Extinction rate of an epidemic with a latent stage

Each site of an infinite chain is empty (0) or holds a particle (exposed, E, or infectious, I). Strings of adjacent sites change as follows:
I → 0 at rate 1
E → I at rate 0.25
I0 → IE and 0I → EI at rate 1 each
E → 0 at rate 0.5
Bound the gap α above the empty state: the supremum of the rates at which the mean particle number decays exponentially from every finite start.

Bounds are rounded outwards (lower ones down, upper ones up). Percentages come from the printed bounds.

Let [w] count the occurrences of a pattern w, with * for any site, and let a prime denote the expected rate of change. Empty sites can be eliminated, as in [E0] = [E] − [EE] − [EI]. Then
[E]′ = −0.75[E] + 2[I] − [EI] − [IE] − 2[II]
[I]′ = 0.25[E] − [I]
[EE]′ = −1.5[EE] + [E*I] − [EEI] − [EII] + [I*E] − [IEE] − [IIE]
[EI]′ = [I] + 0.25[EE] − 2.75[EI] − [II] + [I*I] − [IEI] − [III]
[IE]′ = [I] + 0.25[EE] − 2.75[IE] − [II] + [I*I] − [IEI] − [III]
[II]′ = 0.25[EI] + 0.25[IE] − 2[II]

Lower bounds. These equations need not close. It is enough to find a combination F, at least a multiple of the particle number, with F′ ≤ −γF in every finite configuration; then α ≥ γ.
- F = 5[E] + 12[I] has F′ = −0.75[E] − 2[I] − 5[EI] − 5[IE] − 10[II]. On the configurations E, I, EE, EI, IE, II, −F′/F is 0.15, 0.17, 0.15, 0.46, 0.46, 0.58. In general −F′ − 0.15F = 0.2[I] + 5[EI] + 5[IE] + 10[II] ≥ 0, so α ≥ 0.15.
- F = 6[E] + 10[I] − [EE] − 3[EI] − 3[IE] − 4[II] = 4[E] + 6[I] + 2[0E] + 3[0I] + [EE] + [I0] has F′ = −2[E] − 4[I] + 1.25[EI] + 1.25[IE] + 2[II] − [E*I] + [EEI] + [EII] − [I*E] − 6[I*I] + [IEE] + 6[IEI] + [IIE] + 6[III]. On the configurations E, I, EE, EI, IE, II, −F′/F is 0.33, 0.40, 0.36, 0.37, 0.37, 0.38. In general −F′ − 0.33F = 0.02[E] + 0.02[I] + 0.42[0I] + 0.33[EE] + 0.16[EI] + 0.26[I0] + [E0I] + [I0E] + 6[I0I] ≥ 0, so α ≥ 0.33.

Upper bounds. Ending the process once its particles span more than 2 sites only speeds the decay. The shapes E, I, EE, EI, IE, II then have the generator G = [[−0.75,0.25,0,0,0,0], [0,−3,0,1,1,0], [1,0,−1.5,0.25,0.25,0], [1,0.5,0,−2.75,0,0.25], [1,0.5,0,0,−2.75,0.25], [0,2,0,0,0,−4]]. The vector f = (27, 14, 40, 17, 17, 8) has −Gf = (16.75, 8, 24.5, 10.75, 10.75, 4) ≤ 0.633f, so α ≤ 0.633. Widths 1, 2, 3, 5, 7 with f optimized give 0.750, 0.618, 0.447, 0.369, 0.3595 (the last in 2 s).

An F with F′ ≥ −γF likewise gives α ≤ γ. Linear programs over the patterns up to each length, verified in integers, give:
length | α ≥ | α ≤ | seconds
1 | 0.156 | 1.00 | 0.2
2 | 0.3510 | 0.451 | 0.2
3 | 0.3576 | 0.384 | 0.3
4 | 0.3581 | 0.3664 | 0.7
5 | 0.3582 | 0.3609 | 8

So 0.3582 ≤ α ≤ 0.3595, a width of 0.36% of the upper bound. Counts of single sites reach 43% of the upper bound.